Where Temple's bound loses for ¹Σ⁺, ³Σ⁺ and ³Π in Li₃He⁹⁺ (line with spacings R, 3R/2 and R, R = 1 bohr)

Two electrons move in the continuum around fixed nuclei: Li(1), Li(2), He and Li(3) lie on a line in that order, with spacings R, 3R/2 and R, where R = 1. In atomic units Ĥ = h₁ + h₂ + 1/r₁₂, with h = −∇²/2 − 3/r_Li(1) − 3/r_Li(2) − 2/r_He − 3/r_Li(3). Energies omit the nuclear repulsion, 6/1 + 9/1 + 6/1.5 + 6/2.5 + 9/2.5 + 9/3.5 ≈ 27.571. The point group is C∞v, of whose rotations about the z axis only multiples of 45° are used to sort the states. In each of the sectors ¹Σ⁺ (totally symmetric), ³Σ⁺ and ³Π (transforming like x), the levels are E₀ ≤ E₁ ≤ …, with each multiplet counted once. How is a trial function's residual spread over kinetic energy, and what does weighting it gain?

Bounds are rounded outwards (lower ones and ρ down, upper ones up), and gaps and percentages come from the printed numbers. Gaps, w and w·m are rounded up, and shares of ‖r‖² down.

Certified lower bounds on the levels of h include −10.368 (1σ), −8.941 (2σ), −8.416 (3σ), −7.040 (4σ), −5.596 (1π) and −4.886 (2π). Their sums bound the levels of Ĥ, as the repulsion is positive. Bazley's projection, 1/r₁₂ ≥ (Q r₁₂ Q)⁻¹ with Q spanned by the pairs of 34 orbitals, restores part of it:

sector | some low configurations without repulsion | Bazley's E₀ ≥ | Bazley's E₁ ≥
¹Σ⁺ | (1σ)² −20.736, 1σ 2σ −19.309, 1σ 3σ −18.784 | −19.347 | −18.868
³Σ⁺ | 1σ 2σ −19.309, 1σ 3σ −18.784, 1σ 4σ −17.408 | −18.885 | −17.912
³Π | 1σ 1π −15.964, 1σ 2π −15.254, 2σ 1π −14.537 | −15.202 | −14.701

For a normalized ψ of K symmetrized correlated Gaussians, λ = ⟨Ĥ⟩ is an upper bound and r = (Ĥ − λ)ψ is the residual. If λ < ρ ≤ E₁, then (Ĥ − E₀)(Ĥ − ρ) ≥ 0, which gives Temple's E₀ ≥ λ − ‖r‖²/(ρ − λ). Even with half its kinetic energy, h is certified to stay above −18. So with T the electrons' kinetic energy and any s > 0, Ĥ + c ≥ (T + s)/2 for c = 36 + s/2. Dividing the product by Ĥ + c discounts the residual's short wavelengths, and gives the weighted bound E₀ ≥ λ − μ(ρ + c)/(ρ − λ) for a certified μ ≥ 2⟨r|(T + s)⁻¹|r⟩. Both norms are rounded up far enough to cover the rounding of λ.

Both norms come from m(t) = ⟨r|exp(−tT)|r⟩, in which kinetic energies above about 1/t are damped: ‖r‖² = m(0), and μ must be at least 2∫exp(−st)m(t)dt over t > 0. That integrand is convex, so trapezoids overestimate it, and any μ ≥ Σ w·m will do. The weight w is exp(−st) times the lengths of the intervals beside t, with 2/s for the unbounded one. Each sector's first table has m for several bases, and that sum for the largest, all rounded up. Its second compares some smaller bases' gaps with their error, estimated by the height δ of their λ above the best one.

¹Σ⁺ has ρ = −18.868, s = 5 and c = 38.5:

t | m, K = 16 | m, K = 64 | m, K = 256 | w | w·m
0 | 17.9 | 6.62 | 1.07 | 5.00×10⁻⁶ | 5.35×10⁻⁶
5×10⁻⁶ | not computed | not computed | 0.120 | 2.00×10⁻⁵ | 2.40×10⁻⁶
2×10⁻⁵ | not computed | not computed | 0.0479 | 9.50×10⁻⁵ | 4.56×10⁻⁶
0.0001 | not computed | 1.17 | 0.0144 | 0.000480 | 6.92×10⁻⁶
0.0005 | 3.95 | 0.427 | 0.00419 | 0.00190 | 7.97×10⁻⁶
0.002 | 1.53 | 0.141 | 0.00131 | 0.00941 | 1.24×10⁻⁵
0.01 | 0.403 | 0.0316 | 0.000311 | 0.0457 | 1.43×10⁻⁵
0.05 | 0.0735 | 0.00478 | 4.13×10⁻⁵ | 0.148 | 6.12×10⁻⁶
0.2 | 0.00808 | 0.000487 | 4.44×10⁻⁶ | 0.203 | 9.02×10⁻⁷

The sum is at most 6.10×10⁻⁵. With μ = 6.10×10⁻⁵ and λ = −19.21231 the gap is 6.10×10⁻⁵·19.632/0.34431 ≤ 0.00348, against Temple's 1.07/0.34431 ≤ 3.11. So E₀ ∈ [−19.21579, −19.21231].

K | λ | δ | ‖r‖² | μ | Temple gap/δ | weighted gap/δ
4 | −18.900 | 0.312 | 39.3 | 0.497 | 3936 | 977
8 | −19.100 | 0.112 | 28.4 | 0.185 | 1093 | 140
16 | −19.172 | 0.0403 | 17.9 | 0.0621 | 1461 | 100
32 | −19.199 | 0.0133 | 12.4 | 0.0248 | 2817 | 111

³Σ⁺ has ρ = −17.912, s = 10 and c = 41:

t | m, K = 16 | m, K = 64 | m, K = 256 | w | w·m
0 | 24.1 | 7.05 | 0.967 | 5.00×10⁻⁶ | 4.84×10⁻⁶
5×10⁻⁶ | not computed | not computed | 0.107 | 2.00×10⁻⁵ | 2.14×10⁻⁶
2×10⁻⁵ | not computed | not computed | 0.0389 | 9.50×10⁻⁵ | 3.70×10⁻⁶
0.0001 | not computed | 1.10 | 0.0113 | 0.000480 | 5.43×10⁻⁶
0.0005 | 7.90 | 0.342 | 0.00329 | 0.00190 | 6.26×10⁻⁶
0.002 | 3.13 | 0.120 | 0.00101 | 0.00932 | 9.42×10⁻⁶
0.01 | 0.857 | 0.0289 | 0.000224 | 0.0435 | 9.75×10⁻⁶
0.05 | 0.148 | 0.00486 | 2.83×10⁻⁵ | 0.116 | 3.29×10⁻⁶
0.2 | 0.0193 | 0.000486 | 2.41×10⁻⁶ | 0.0474 | 1.15×10⁻⁷

The sum is at most 4.50×10⁻⁵. With μ = 4.50×10⁻⁵ and λ = −18.86524 the gap is 4.50×10⁻⁵·23.088/0.95324 ≤ 0.00109, against Temple's 0.967/0.95324 ≤ 1.02. So E₀ ∈ [−18.86633, −18.86524].

K | λ | δ | ‖r‖² | μ | Temple gap/δ | weighted gap/δ
4 | −18.266 | 0.599 | 43.1 | 0.661 | 203 | 72
8 | −18.634 | 0.231 | 32.0 | 0.296 | 192 | 41
16 | −18.803 | 0.0622 | 24.1 | 0.112 | 435 | 47
32 | −18.851 | 0.0142 | 14.2 | 0.0272 | 1065 | 47

³Π has ρ = −14.701, s = 10 and c = 41 (its Gaussians also reach ³Φ, which Bazley's bound puts above −12.988):

t | m, K = 16 | m, K = 64 | m, K = 256 | w | w·m
0 | 12.3 | 3.84 | 0.872 | 2.00×10⁻⁵ | 1.75×10⁻⁵
2×10⁻⁵ | not computed | not computed | 0.0570 | 0.000100 | 5.70×10⁻⁶
0.0001 | not computed | 0.643 | 0.0240 | 0.000480 | 1.16×10⁻⁵
0.0005 | 3.78 | 0.214 | 0.00942 | 0.00190 | 1.79×10⁻⁵
0.002 | 1.52 | 0.0876 | 0.00425 | 0.00932 | 3.97×10⁻⁵
0.01 | 0.470 | 0.0269 | 0.00148 | 0.0435 | 6.44×10⁻⁵
0.05 | 0.117 | 0.00500 | 0.000300 | 0.116 | 3.48×10⁻⁵
0.2 | 0.0175 | 0.000710 | 3.39×10⁻⁵ | 0.0474 | 1.61×10⁻⁶

The sum is at most 0.000194. With μ = 0.000194 and λ = −15.1696 the gap is 0.000194·26.299/0.4686 ≤ 0.0109, against Temple's 0.872/0.4686 ≤ 1.87. So E₀ ∈ [−15.1805, −15.1696].

K | λ | δ | ‖r‖² | μ | Temple gap/δ | weighted gap/δ
4 | −14.857 | 0.313 | 21.7 | 0.263 | 444 | 142
8 | −15.040 | 0.130 | 18.3 | 0.168 | 415 | 100
16 | −15.128 | 0.0416 | 12.3 | 0.0625 | 692 | 93

At most 2.72 m(t) of ‖r‖² can lie at kinetic energies T < 1/t, so the rest lies higher. That share is shown for the largest basis, using a lower bound on its ‖r‖². The table also gives the factors by which the error and the two norms fall as K grows, and the enclosure's width relative to the ionization energy (the ion's ground energy, from a separate trial function, less this level's upper bound: −10.355 + 19.212 = 8.857 for ¹Σ⁺, −10.355 + 18.865 = 8.510 for ³Σ⁺, −10.355 + 15.169 = 4.814 for ³Π).

sector | share of ‖r‖² | K | δ falls by | μ by | ‖r‖² by | width | seconds for the largest basis
¹Σ⁺ | 1 − 2.72·0.0479/1.06 ≥ 87% at T > 50000 | 8 → 32 | 8.4 | 7.5 | 2.3 | 0.039% | 27
³Σ⁺ | 1 − 2.72·0.0389/0.965 ≥ 89% at T > 50000 | 8 → 32 | 16 | 11 | 2.3 | 0.013% | 25
³Π | 1 − 2.72·0.0570/0.870 ≥ 82% at T > 50000 | 4 → 16 | 7.5 | 4.2 | 1.8 | 0.23% | 46